Heat-bath dynamics of the paths of a 3-state Markov chain

A doubly infinite sequence of the letters a, b, c is a stationary Markov chain, whose transition matrix is [[3,1,0], [1,1,2], [1,3,0]]/4. At rate 1 each site is redrawn given all the others. Bound the generator's gap Δ in equilibrium.

All bounds are rounded outwards (lower ones down, upper ones up). The percentage width comes from the printed bounds, as does the percentage after “at least”, which is rounded down.

Minus the generator is H = Σhᵢ, with projectors hᵢ = 1 − (conditional average over site i). In each context, with a dot for that site, the odds of a:b:c are
9:1:0 in a·a
3:1:0 in a·b
3:1:2 in b·a
1:1:6 in b·b
1:1:0 in c·a
1:3:0 in c·b
Elsewhere its value is forced.
The moves connect all fillings of 2 or more sites, so only constants are invariant.

Path coupling gives Δ ≥ κ if a one-site difference between two copies always heals faster, by κ, than it spreads. The same update rule extends to forbidden configurations, so the copies may pass through those. The difference heals at rate 1, and spreads at the total variation by which it shifts a neighbour's law. When the site beyond is a, b, c, that is:
difference | left | right | worst total
a/b | 3/20, 5/12, 1/4 | 2/5, 3/4, 0 | 7/6
a/c | 9/10, 5/6, 1/2 | 2/5, 1/2, 0 | 7/5
b/c | 3/4, 7/8, 1/4 | 1/3, 3/4, 0 | 13/8
So κ = 1 − 13/8 = −5/8, which fails.

H² is H plus anticommutators, and only nearby ones can be negative. They obey {hᵢ,hⱼ} ≥ −c(hᵢ + hⱼ), with c the largest canonical correlation below 1 between the two sites, given the rest. The leading cases, one for each nonzero value:
context | joint weights | c²
a··a | [[27,3,0], [3,1,2], [0,0,0]] | 31/100
a··b | [[9,3,0], [1,1,6], [0,0,0]] | 21/32
b··a | [[9,1,0], [3,1,2], [6,6,0]] | 360x² − 159x + 16 = 0, x = (53 + √249)/240
b··b | [[3,1,0], [1,1,6], [2,6,0]] | 192x² − 161x + 24 = 0, x = 0.645
c··a | [[9,1,0], [9,3,6], [0,0,0]] | 11/60
c··b | [[3,1,0], [3,3,18], [0,0,0]] | 11/32
So c ≤ 0.811: H² ≥ (1 − 2c)H has coefficient −0.622 and fails.

The transfer matrix on a, b, c is [[3,1,0], [1,1,2], [1,3,0]]/4. From (2x + 1)(2x − 1)(x − 1) = 0 its top eigenvalue is 1, with left vector (3, 2, 1) and right (1, 1, 1). So P(aa) = 3/8, P(ab) = 1/8, P(ba) = 1/12, P(bb) = 1/12, P(bc) = 1/6, P(ca) = 1/24, P(cb) = 1/8.

Upper bounds. A test function Σₓe^(ikx)uₓ gives Δ ≤ f/S, its Dirichlet form over its variance, per site. Below, [w] is 1 where the string w occurs and 0 elsewhere. For u = [b] − [c] at k = π, f sums probability × rate × |change|² over one direction of each move that contributes: (c→a)a 1/24 × 1/2 × 1; (c→a)b 1/8 × 1/8 × 1; (c→b)a 1/24 × 1/6 × 4; (c→b)b 1/8 × 1/8 × 4; a(b→a)a 1/32 × 9/10 × 1; a(b→a)b 1/32 × 3/4 × 1; b(b→a)a 1/48 × 1/2 × 1; b(b→a)b 1/48 × 1/8 × 1; c(b→a)a 1/32 × 1/2 × 1; c(b→a)b 1/32 × 1/4 × 1. S is the Fourier sum of the covariances at all distances. The best few distinct bounds from each length of string, with k the best multiple of π/2 or π/3 for each u:
u | mean | covariance at distance 0, 1, … | k | S | f | Δ ≤
[a] | 1/2 | 1/4, 1/8, 1/16 | 0 | 3/4 | 239/1920 | 0.166
[c] | 1/6 | 5/36, −1/36, 5/144 | π | 11/36 | 17/288 | 17/88
[a] − [c] | 1/3 | 5/9, 2/9, 5/36 | 0 | 41/27 | 1477/5760 | 0.169
[b] − [c] | 1/6 | 17/36, −17/72, 17/144 | π | 17/12 | 1237/5760 | 0.152
[aa] | 3/8 | 15/64, 9/64, 9/128 | 0 | 51/64 | 117/640 | 39/170
[bc] | 1/6 | 5/36, −1/36, 5/144 | π | 11/36 | 17/288 | 17/88
[aaa] | 9/32 | 207/1024, 135/1024, 81/1024 | 0 | 801/1024 | 153/640 | 136/445
[bcb] | 1/8 | 7/64, −1/64, 1/32 | π | 15/64 | 7/128 | 7/30
Optimizing u on 2, 3, 4, 5, 6 sites (4, 10, 24, 58, 140 parameters, 0.1 s) gives Δ ≤ 0.143, 0.1295, 0.1286, 0.1284, 0.1283 at k = π.

Lower bounds. Let εₘ be the least nonzero level of m consecutive terms with the worst fixed boundary. Terms more than 1 apart commute, so their products are ≥ 0, and ‖h‖ ≤ 1. Squaring the block and adding its translates, as Knabe did, then gives Δ ≥ (mεₘ − 1)/(m − 1), which no length below makes positive. Gosset and Mozgunov's weights j(m + 1 − j) on the terms give (28/27)(ε₆ − 3/28) at m = 6. A semidefinite program also finds a γ for which H² − γH splits into positive m-term pieces and positive distant products, so Δ ≥ γ.
m | largest matrix | εₘ ≥ | that boundary | Gosset–Mozgunov | unknowns in the program | γ | seconds
2 | 7 | 0.1899 | a…b | none | 10 | fails (≈ −0.11) | 0.03
3 | 17 | 0.1899 | a…c | none | 87 | 0.0934 | 0.07
4 | 41 | 0.1567 | b…b | none | 577 | 0.117 | 0.2
5 | 99 | 0.1502 | b…b | 0.00803 | 3532 | 0.1242 | 10
6 | 239 | 0.1424 | b…b | 0.0365 | – | not run | 0.1

So 0.1242 ≤ Δ ≤ 0.1283, a width of 3.2% of the upper bound. The level ε₆ exceeds Δ by at least 10%.